Ground-state bootstrap of coupled anharmonic modes

On the whole of ℝ², with ħ = 1, H = ½(p_x² + p_y²) + V and
  V = x² + 0.25x⁴ + 0.5y² + y⁴ − 0.5x²y² + 0.5xy.
Bound the ground energy E₀ on both sides.

Bounds, including derived ones, are rounded outwards (lower ones down, upper ones up). Widths, growth factors and percentages come from the printed numbers, and keep two significant digits.

The ground state is invariant under (x, y) → (−x, −y). The partial derivatives of V are
  V_x = x³ − xy² + 2x + 0.5y
  V_y = −x²y + 4y³ + 0.5x + y
Stationarity, ⟨[H, O]⟩ = 0, gives
  O = xp_x: ⟨p_x²⟩ = ⟨x⁴⟩ − ⟨x²y²⟩ + 2⟨x²⟩ + 0.5⟨xy⟩
  O = yp_y: ⟨p_y²⟩ = −⟨x²y²⟩ + 4⟨y⁴⟩ + 0.5⟨xy⟩ + ⟨y²⟩
  O = xp_y − yp_x: −2⟨x³y⟩ + 5⟨xy³⟩ + 0.5⟨x²⟩ − ⟨xy⟩ − 0.5⟨y²⟩ = 0
So E₀ = ⟨ε⟩, with ε = 0.75x⁴ − 1.5x²y² + 3y⁴ + 2x² + xy + y².

Every state has ⟨O†O⟩ ≥ 0, and the ground state also has ⟨O†[H, O]⟩ ≥ 0, as O cannot lower its energy. For O = ∂_x + W, with a polynomial W, these are ⟨P⟩ ≥ 0 and ⟨N⟩ ≥ 0, where
  P = xV_x + W² − W_x, N = ½V_xx − 2WV_x + 0.5|∇W|², and likewise in the other variables.

From below:
  O = ∂_x + 1.4x + 0.2y: P₁ = x⁴ − x²y² + 3.96x² + 1.06xy + 0.04y² − 1.4
  O = ∂_y + 0.2x + 1.4y: P₂ = −x²y² + 4y⁴ + 0.04x² + 1.06xy + 2.96y² − 1.4
  ε − 0.5P₁ − 0.5P₂ = 0.25x⁴ − 0.5x²y² + y⁴ − 0.06xy − 0.5y² + 1.4
This equals 1.29 + vᵀGv, where the positive pivots of G's Gaussian elimination show that it is a sum of squares:
  v = (y², xy, x², 1), G = [1, 0, −0.3, −0.25; 0, 0.1, 0, −0.03; −0.3, 0, 0.25, 0; −0.25, −0.03, 0, 0.11], pivots ≈ 1.0, 0.10, 0.16, 0.0033
Hence E₀ ≥ 1.29.

From above:
  O = ∂_x + 1.7x: N₃ = −3.4x⁴ + 3.4x²y² − 5.3x² − 1.7xy − 0.5y² + 2.445
  O = ∂_y + 2.6y: N₄ = 5.2x²y² − 20.8y⁴ − 0.5x² − 2.6xy + 0.8y² + 3.88
  −ε − 0.4N₃ − 0.2N₄ = 0.61x⁴ − 0.9x²y² + 1.16y⁴ + 0.22x² + 0.2xy − 0.96y² − 1.754
This equals −2.06 + vᵀGv:
  v = (y², xy, x², 1), G = [1.16, 0, −0.56, −0.48; 0, 0.22, 0, 0.1; −0.56, 0, 0.61, 0.11; −0.48, 0.1, 0.11, 0.306], pivots ≈ 1.2, 0.22, 0.34, 0.018
Hence E₀ ≤ 2.06.

Give weight 1 to x and y and weight 2 to each momentum. Both conditions, for all O up to a total weight, and stationarity, for products of two such O, form a semidefinite program in the moments. Its least and greatest ⟨H⟩ bound E₀, and its duals are checked exactly. The width between the bounds is relative to the zero-point energy, E₀ − min V ≈ 1.54.

constraints | free moments | lower | upper | width | seconds
⟨V⟩ with position moments only | 8 | −0.0001 | none | — | 0.02
weight 2, without ⟨O†[H, O]⟩ ≥ 0 | 7 | 1.32 | none | — | 0.02
weight 2 (8 operators) | 7 | 1.32 | 1.94 | 0.40 | 0.04
weight 3 (16 operators) | 15 | 1.5380 | 1.560 | 0.014 | 0.06
weight 4 (30 operators) | 24 | 1.5396387 | 1.53991 | 1.8×10⁻⁴ | 0.1
weight 5 (50 operators) | 39 | 1.53964624 | 1.53964655 | 2.0×10⁻⁷ | 0.5

Trial states give E₀ ≤ 1.5469 (Hartree product) and E₀ ≤ 1.53964626 (44 oscillator states a variable). The bootstrap's upper bound passes the first at weight 4.

With constraints left out at weight 4, each bound's distance from the opposite end of the best interval, [1.53964624, 1.53964626], grows by the factor in brackets:

restriction | lower | upper
momenta appear in no product | 1.5350 (×610) | 1.92 (×1400)
no product of two momenta | 1.539579 (×8.9) | 1.53994 (×1.1)
⟨O†[H, O]⟩ ≥ 0 only to weight 3, stationarity kept | 1.5380 (×220) | 1.560 (×77)
no O of weight 4 acts on x | 1.53931 (×44) | 1.5448 (×20)
no O of weight 4 acts on y | 1.5382 (×190) | 1.557 (×66)

The same constraints bound other means. The further columns are uncertified.

mean of | certified at weight 4 | a loose optimum at weight 2, without ⟨O†[H, O]⟩ ≥ 0 | Hartree product state
x² | [0.31341, 0.31351] | 0.3615 | 0.31
y² | [0.26795, 0.26844] | 0.36 | 0.27
xy | [−0.02586, −0.02578] | −0.045 | 0 within 10⁻⁴
x⁴ | [0.28171, 0.28193] | 0.1307 | 0.27
p_x² | [0.80742, 0.80755] | 0.70 | 0.81

The loose optimum has ⟨x⁴⟩/⟨x²⟩² = 1.00, as if |x| took a single value, while the true ratio is in [2.866, 2.871]. The covariance of x and y is in [−0.02586, −0.02578], so they are anticorrelated. A Gaussian with variances 0.31 and 0.26 gives E₀ ≤ 1.5586, above the best upper bound by 1.2% of the zero-point energy.